Charge transfer with four strictly correlated electrons on 9 sites of a square lattice

A finite lattice model has four electrons, at most one per site. The sites are A (0,0), B (0,1), C (1,1), D (4,0), E (3,1), F (4,1), G (5,1), H (3,2), J (4,2):

  A       D
  B C   E F G
        H J

The softened Coulomb pair energy 300/√(r² + 4) is rounded to w = 134, 122, 106, 100, 83, 80, 73, 67, 65, 61, 56, 55 at squared distances r² = 1, 2, 4, 5, 9, 10, 13, 16, 17, 20, 25, 26. For 0 ≤ x ≤ 0.6 the mean occupations are ρ = A 0.6 − x, B 0.5, C 0.7 − x, D x, E 0.5, F 0.4, G 0.2 + x, H 0.5, J 0.6. A plan is a mixture of configurations (lists of occupied sites) with these means, and V(x) is the least mean repulsion of any plan.

The pair energies are
    B   C  D   E   F   G   H   J
A 134 122 67  80  65  55  73  61
B     134 65  83  67  56  80  65
C         80 106  83  67 100  80
D            122 134 122 100 106
E                134 106 134 122
F                    134 122 134
G                        100 122
H                            134

Lower bounds. For a potential u on the sites, let c be the least of repulsion minus summed u over the 126 configurations. Averaging over a plan gives V(x) ≥ c + Σ u_i ρ_i(x), a line of slope u_D + u_G − u_A − u_C. Each u below is optimal at the stated x, and a configuration that attains c is in brackets.
1. At x = 0, u = (6, 24, 50, 12, 74, 48, 0, 73, 53) has c = 545 − 157 = 388 (ABEJ) and Σuρ = 175.1 − 44x, so V ≥ 563.1 − 44x.
2. At x = 0.6, u = (0, 10, 56, 155, 178, 198, 158, 163, 178) has c = 549 − 519 = 30 (AFGH) and Σuρ = 432.3 + 257x, so V ≥ 462.3 + 257x.
3. Lines 1 and 2 cross at x ≈ 0.33, where u = (0, 10, 57, 66, 102, 103, 57, 89, 85) has c = 545 − 245 = 300 (ACFJ) and Σuρ = 244 + 66x, so V ≥ 544 + 66x.
4. Lines 1 and 3 cross at x ≈ 0.17, where u = (0, 18, 68, 42, 101, 75, 18, 88, 68) has c = 571 − 237 = 334 (ACEJ) and Σuρ = 225.5 − 8x, so V ≥ 559.5 − 8x.
5. Lines 2 and 3 cross at x ≈ 0.43, where u = (0, 9, 57, 141, 172, 178, 132, 159, 161) has c = 541 − 461 = 80 (ADHJ) and Σuρ = 404.1 + 216x, so V ≥ 484.1 + 216x.
6. Lines 3 and 4 cross at x ≈ 0.21, where u = (0, 11, 61, 65, 105, 102, 55, 92, 86) has c = 545 − 249 = 296 (ACFJ) and Σuρ = 250.1 + 59x, so V ≥ 546.1 + 59x.
7. Lines 3 and 5 cross at x ≈ 0.40, where u = (0, 9, 57, 67, 103, 104, 58, 90, 87) has c = 545 − 248 = 297 (ACFJ) and Σuρ = 246.3 + 68x, so V ≥ 543.3 + 68x.
8. Lines 2 and 5 cross at x ≈ 0.53, where u = (0, 10, 56, 148, 171, 184, 144, 163, 171) has c = 549 − 491 = 58 (AFGH) and Σuρ = 416.2 + 236x, so V ≥ 474.2 + 236x.
9. Lines 3 and 6 cross at x = 0.3, where u = (0, 11, 58, 65, 102, 102, 56, 89, 84) has c = 545 − 244 = 301 (ACFJ) and Σuρ = 244 + 63x, so V ≥ 545 + 63x.
10. Lines 5 and 8 cross at x ≈ 0.50, where u = (0, 10, 57, 142, 172, 179, 133, 159, 161) has c = 549 − 471 = 78 (AFGH) and Σuρ = 405.2 + 218x, so V ≥ 483.2 + 218x.
11. Lines 6 and 9 cross at x ≈ 0.28, where u = (0, 11, 60, 65, 104, 102, 56, 91, 86) has c = 545 − 248 = 297 (ACFJ) and Σuρ = 248.6 + 61x, so V ≥ 545.6 + 61x.

Upper bounds. At both ends, and wherever the highest line changes, a plan attains it:
x = 0: 0.2 ACEJ + 0.2 ACFH + 0.2 BCFJ + 0.2 BEGH + 0.1 ABEJ + 0.1 ACHJ costs 0.2·571 + 0.2·565 + 0.2·563 + 0.2·559 + 0.1·545 + 0.1·570 = 563.1.
Lines 1 and 4, x = 3.6/36 = 0.1: 0.3 BEGH + 0.2 ACEJ + 0.2 ACFJ + 0.1 ACFH + 0.1 BCFJ + 0.1 BDHJ costs 0.3·559 + 0.2·571 + 0.2·545 + 0.1·565 + 0.1·563 + 0.1·550 = 558.7.
Lines 4 and 6, x = 13.4/67 = 0.2: 0.4 ACFJ + 0.4 BEGH + 0.1 BDEJ + 0.1 CDHJ costs 0.4·545 + 0.4·559 + 0.1·563 + 0.1·600 = 557.9.
Lines 6 and 11, x = 0.5/2 = 0.25: 0.3 ACFJ + 0.25 BEGH + 0.15 BDEJ + 0.1 BDHJ + 0.1 CFGH + 0.05 AEGH + 0.05 CEGJ costs 0.3·545 + 0.25·559 + 0.15·563 + 0.1·550 + 0.1·606 + 0.05·548 + 0.05·603 = 560.85.
Lines 11 and 9, x = 0.6/2 = 0.3: 0.2 ACFJ + 0.2 BDEJ + 0.2 CFGH + 0.1 AEGH + 0.1 BDHJ + 0.1 BEGH + 0.1 BEGJ costs 0.2·545 + 0.2·563 + 0.2·606 + 0.1·548 + 0.1·550 + 0.1·559 + 0.1·554 = 563.9.
Lines 9 and 3, x = 1/3: 7/30 BDEJ + 7/30 CFGH + 2/15 ACFJ + 2/15 AEGH + 2/15 BEGJ + 0.1 BDHJ + 1/30 BFGH costs (7/30)·563 + (7/30)·606 + (2/15)·545 + (2/15)·548 + (2/15)·554 + 0.1·550 + (1/30)·559 = 566.
Lines 3 and 7, x = 0.7/2 = 0.35: 0.25 BDEJ + 0.25 CFGH + 0.15 BEGJ + 0.1 ACFJ + 0.1 AEGH + 0.1 BDHJ + 0.05 AFGH costs 0.25·563 + 0.25·606 + 0.15·554 + 0.1·545 + 0.1·548 + 0.1·550 + 0.05·549 = 567.1.
Lines 7 and 5, x = 59.2/148 = 0.4: 0.3 BDEJ + 0.3 CFGH + 0.2 BEGJ + 0.1 ADHJ + 0.1 AFGH costs 0.3·563 + 0.3·606 + 0.2·554 + 0.1·541 + 0.1·549 = 570.5.
Lines 5 and 10, x = 0.9/2 = 0.45: 0.25 BEGJ + 0.15 AFGH + 0.15 BDEJ + 0.15 CFGH + 0.1 BDHJ + 0.1 CDFJ + 0.1 DEGH costs 0.25·554 + 0.15·549 + 0.15·563 + 0.15·606 + 0.1·550 + 0.1·617 + 0.1·684 = 581.3.
Lines 10 and 8, x = 9/18 = 0.5: 0.3 BEGJ + 0.2 CDFJ + 0.2 DEGH + 0.1 AFGH + 0.1 BDHJ + 0.1 BFGH costs 0.3·554 + 0.2·617 + 0.2·684 + 0.1·549 + 0.1·550 + 0.1·559 = 592.2.
Lines 8 and 2, x = 11.9/21 = 17/30: 4/15 BEGJ + 7/30 DEGH + 2/15 BFGH + 2/15 CDFJ + 0.1 BDFJ + 0.1 DGHJ + 1/30 AFGH costs (4/15)·554 + (7/30)·684 + (2/15)·559 + (2/15)·617 + 0.1·571 + 0.1·684 + (1/30)·549 = 9119/15.
x = 0.6: 0.3 DEGH + 0.2 BDFJ + 0.2 BEGJ + 0.1 BFGH + 0.1 CFGJ + 0.1 DGHJ costs 0.3·684 + 0.2·571 + 0.2·554 + 0.1·559 + 0.1·620 + 0.1·684 = 616.5.
Mixing neighbouring plans attains it in between, so V is exact throughout. Its greatest sag below its end-to-end chord is 28.2, and relative to that the largest gap was 63% with 2 lines, 15% with 3 or 4, 2.6% with 5 to 7, 0.35% with 8, 0.32% with 9 and 0.18% with 10.

At a kink two potentials are optimal, so their difference stops a combination of counts n from fluctuating:
x | slope | in every optimal plan
0.1 | −44 → −8 | 12n(D) + 11n(EF) + 8n(CG) + 7n(HJ) = 26, and also n(AB) = 1
0.2 | −8 → 59 | 44n(G) + 34n(F) + 30n(D) + 25n(J) + 11n(EH) + 7n(A) = 66, and also n(BC) = 1
0.25 | 59 → 61 | n(G) − n(CEH) = −1
0.3 | 61 → 63 | n(CEHJ) = 2
1/3 | 63 → 66 | 2n(BC) + n(AEH) = 3
0.35 | 66 → 68 | n(J) − n(AC) − 2n(B) = −1
0.4 | 68 → 216 | 74n(ABC) + 5n(EH) = 79
0.45 | 216 → 218 | n(BDFG) = 2
0.5 | 218 → 236 | 12n(G) + 11n(J) + 7n(D) + 6n(F) + 5n(H) + n(AB) = 24
17/30 | 236 → 257 | 2n(FG) + n(DEJ) = 4
For any bias b between 68 and 216, V(x) − bx is least at x = 0.4.